A stack of five layers of electrons and holes

Fermions with the Coulomb interaction fill parallel planes, each with density 1/(πr_s²) and a neutralizing background in that plane, with no tunnelling. In Hartree units, we bound the ground-state energy per particle, ε, for d = 15, 30 and 80.

Layer | Height z | Charge | r_s | Flavours | Principal masses
1 | 0 | −1 | 40 | 2 | 1, 2
2 | d | 1 | 30 | 2 | 5
3 | 2d | 1 | 40 | 4 | 1, 2
4 | 4d | −1 | 40 | 2 | 1, 2
5 | 5d | 1 | 50 | 2 | 0.5, 4.5

Bounds on ε are rounded outwards (lower ones down, upper ones up). Gaps and the trial's gain come from the printed numbers.

A layer with ν flavours has kinetic energy at least t = 1/(ν m r_s²), and its Fermi sea has the exchange energy −8/(3π√ν r_s), with m the masses' geometric mean and exchange reduced by the ellipse. From above, each layer is independently a sea, a polarized sea or a crystal (a polarized determinant of Gaussians on a triangular lattice). Let x be its share of the particles.

Layer | Share x | t | Exchange | Best state | Kinetic | Potential
1 | 225/1219 | 0.000221 | −0.0149 | crystal | 0.00154 | −0.02602
2 | 400/1219 | 0.000111 | −0.0200 | crystal | 0.00117 | −0.03555
3 | 225/1219 | 0.000110 | −0.0105 | crystal | 0.00154 | −0.02602
4 | 225/1219 | 0.000221 | −0.0149 | crystal | 0.00154 | −0.02602
5 | 144/1219 | 0.000133 | −0.0112 | crystal | 0.00146 | −0.02082
So Σxt = 0.00015 and ε ≤ −0.0271.

From below (Onsager, Lieb–Narnhofer), smear each charge of layer i, and its background, over a ball of radius Rᵢ, and let zᵢⱼ be the layers' distances. By Newton's theorem that can only lower repulsion, and leaves attraction alone if Rᵢ + Rⱼ ≤ zᵢⱼ. The smeared energy is positive, once the self-energies 3x/(5R) are added. A sheet's potential is −2πn|z|, so unsmearing the backgrounds costs xᵢ⟨|zᵢⱼ + h − h′| − zᵢⱼ⟩/r_s,j² for each ordered pair of layers, h and h′ being heights in their balls. Within a layer that's 18xR/(35r_s²). For hollow shells 3/5 and 18/35 become 1/2 and 2/3.

d = 15 | 1 | 2 | 3 | 4 | 5
R | 6.5 | 8.5 | 21.9 | 8.1 | 6.9
R/r_s | 0.16 | 0.28 | 0.55 | 0.20 | 0.14
self-energy | 0.01704 | 0.02316 | 0.00506 | 0.01367 | 0.01027
own background | 0.00039 | 0.00159 | 0.00130 | 0.00048 | 0.00017
Opposite charges about touch for 1–2 (6.5 + 8.5 ≤ 15), 3–4 (21.9 + 8.1 ≤ 30) and 4–5 (8.1 + 6.9 ≤ 15). The overlap 2–3 (8.5 + 21.9 > 15) costs 0.00023. So ε ≥ 0.00015 − 0.06920 − 0.00393 − 0.00023, which certifies −0.0733.

d = 30 | 1 | 2 | 3 | 4 | 5
R | 13.7 | 16.3 | 36 | 16.3 | 13.7
R/r_s | 0.34 | 0.54 | 0.90 | 0.41 | 0.27
self-energy | 0.00808 | 0.01208 | 0.00308 | 0.00679 | 0.00517
own background | 0.00081 | 0.00306 | 0.00214 | 0.00097 | 0.00033
Opposite charges about touch for 1–2 (13.7 + 16.3 ≤ 30) and 4–5 (16.3 + 13.7 ≤ 30). The overlap 2–3 (16.3 + 36 > 30) costs 0.00017. So ε ≥ 0.00015 − 0.03520 − 0.00731 − 0.00017, which certifies −0.0426.

d = 80 | 1 | 2 | 3 | 4 | 5
R | 43 | 32 | 43 | 38 | 42
R/r_s | 1.1 | 1.1 | 1.1 | 0.95 | 0.84
self-energy | 0.00258 | 0.00615 | 0.00258 | 0.00291 | 0.00169
own background | 0.00255 | 0.00600 | 0.00255 | 0.00225 | 0.00102
Opposite charges about touch for 4–5 (38 + 42 ≤ 80). No two layers' balls overlap. So ε ≥ 0.00015 − 0.01591 − 0.01437, which certifies −0.0302.

ε ≥ | d = 15 | d = 30 | d = 80
equal shells | −0.0704 (R = 7.5) | −0.0408 (R = 15) | −0.0317 (R = 31)
unequal shells | −0.0633 | −0.0390 | −0.0312
unequal balls | −0.0733 | −0.0426 | −0.0302
best gap/0.0273, the trial's gain over Σxt | 133% | 44% | 11%